Rydberg blockade on a 13-site patch of the Lieb lattice, at detuning Δ = 1

13 atoms sit on a square grid of spacing 1 (dots are empty):
  .  .  1  .  2  .  .
  3  4  5  6  7  8  9
  .  . 10  . 11  .  .
  .  . 12  . 13  .  .
A radius of 1.6 blockades 20 pairs: 1–4, 1–5, 1–6, 2–6, 2–7, 2–8, 3–4, 4–5, 4–10, 5–6, 5–10, 6–7, 6–10, 6–11, 7–8, 7–11, 8–9, 8–11, 10–12, 11–13. No such pair may be doubly excited. In units of half the Rabi frequency, H = −Σ σˣᵢ − Δk on the allowed configurations, where k counts excited atoms and Δ = 1. Bound the lowest energy E₀.

Bounds, including those on Hψ/ψ, ⟨k⟩ and the cliques' levels, are rounded outwards (lower ones down, upper ones up). Widths come from the printed bounds.

Keeping the blockade only inside the cliques {1,4,5}, {2,6,7}, {3}, {8,9}, {10,12}, {11,13} enlarges the space, which can only lower the energy. Each clique is then a superatom whose drive grows as √size, with lowest level −(1 + √(1 + 4×3))/2 > −2.303, −(1 + √(1 + 4×2))/2 = −2 and −(1 + √(1 + 4×1))/2 > −1.619, so E₀ ≥ −2×2.303 − 3×2 − 1.619 = −12.225.

Off-diagonal elements are ≤ 0, so E₀ ≥ min Hψ/ψ for any ψ > 0 (Barta). The N(k) configurations with k excitations leave at most F(k) atoms free to be excited. Take ψ = 0.9ᵏ. Then Hψ/ψ (last column) is lowest for an excited set that leaves the most free:
k | N | such a set | its free atoms | F | −k/0.9 − k − 0.9F ≥
0 | 1 | {} | {1…13} | 13 | −11.7
1 | 13 | {3} | {1,2,5…13} | 11 | −12.02
2 | 58 | {3,9} | {1,2,5,6,7,10,11,12,13} | 9 | −12.33
3 | 115 | {3,9,12} | {1,2,5,6,7,11,13} | 7 | −12.64
4 | 112 | {3,9,12,13} | {1,2,5,6,7} | 5 | −12.95
5 | 52 | {1,2,3,9,10} | {11,13} | 2 | −12.36
6 | 9 | {1,2,3,9,10,11} | {} | 0 | −12.67
So this ψ gives E₀ ≥ −12.95. From above, ψ = 1.2ᵏ weights the rows by N×1.44ᵏ ≈ 1, 18.7, 120, 343, 482, 322, 80.2. The unrounded weights give ⟨k⟩ ≥ 3.8817, so E₀ ≤ −(1 + 2/1.2)⟨k⟩ ≤ −10.35.

Now let ψ be any function of k. Barta gives E₀ ≥ −12.63 if every ratio r(k) = ψ(k+1)/ψ(k) has F(k)r(k) ≤ 12.63 − k − k/r(k−1). Rounding each down:
  r(0) = 12.63/13 → 0.971
  r(1) = (12.63 − 1 − 1/0.971)/11 → 0.963
  r(2) = (12.63 − 2 − 2/0.963)/9 → 0.95
  r(3) = (12.63 − 3 − 3/0.95)/7 → 0.924
  r(4) = (12.63 − 4 − 4/0.924)/5 → 0.86
  r(5) = (12.63 − 5 − 5/0.86)/2 → 0.908
and finally 12.63 − 6 − 6/0.908 ≈ 0.022 ≥ 0. This is a tridiagonal eigenproblem with squared off-diagonals (k+1)F(k) = 13, 22, 27, 28, 25, 12. Rayleigh's upper bound replaces F(k) by its mean (k+1)N(k+1)/N(k), giving 13, 2²×58/13 ≈ 17.8, 3²×115/58 ≈ 17.8, 4²×112/115 ≈ 15.6, 5²×52/112 ≈ 11.6, 6²×9/52 ≈ 6.23.

Or each excited atom brings its own factor:
atoms | neighbours | factor | true occupation ≈
3, 9 | 3: {4} | 1.26 | 0.69
12, 13 | 12: {10} | 1.04 | 0.50
1, 2 | 1: {4,5,6} | 0.93 | 0.44
4, 8 | 4: {1,3,5,10} | 0.61 | 0.01
5, 7 | 5: {1,4,6,10} | 0.85 | 0.18
10, 11 | 10: {4,5,6,12} | 0.93 | 0.16
6 | 6: {1,2,5,7,10,11} | 0.61 | 0.01
Of the 360 configurations, none is worse than the first of these three:
  {1,2,3,9,10,11} excited, none free: −6 − 4/0.93 − 2/1.26 ≥ −11.889
  {2,3,5,9,11,12} excited, none free: −6 − 2/0.93 − 2/1.26 − 1/0.85 − 1/1.04 ≥ −11.876
  {3,5,7,9,12,13} excited, none free: −6 − 2/1.26 − 2/0.85 − 2/1.04 ≥ −11.864
So E₀ ≥ −11.889, against −12.95 with one factor.

Barta's and Rayleigh's bounds, each optimized separately, with parameters counted after symmetry and widths relative to the 4.973 that driving provably gains below −6:
  ψ(k), from the two tridiagonal eigenvalues (6 parameters): [−12.6268, −10.3862], 45%
  a factor per excited atom (7 parameters): [−11.8634, −10.9394], 19%
  × a function of k (12 parameters): [−11.5938, −10.9416], 13%
  × a factor per free atom (17 parameters): [−11.1329, −10.9703], 3.3%
  × pair factors at distance 2 in the blockade graph (29 parameters): [−11.0959, −10.9707], 2.5%
  eigenvector (all 360 configurations): [−10.9731, −10.9730]

Elsewhere ψ(k) gives [−2.93, −2.70] at Δ = −4, [−9.10, −7.27] at Δ = 0, [−16.91, −14.79] at Δ = 2 and [−120.61, −120.31] at Δ = 20. For large Δ the ends approach −6Δ − 12/Δ and −6Δ − 6.23/Δ.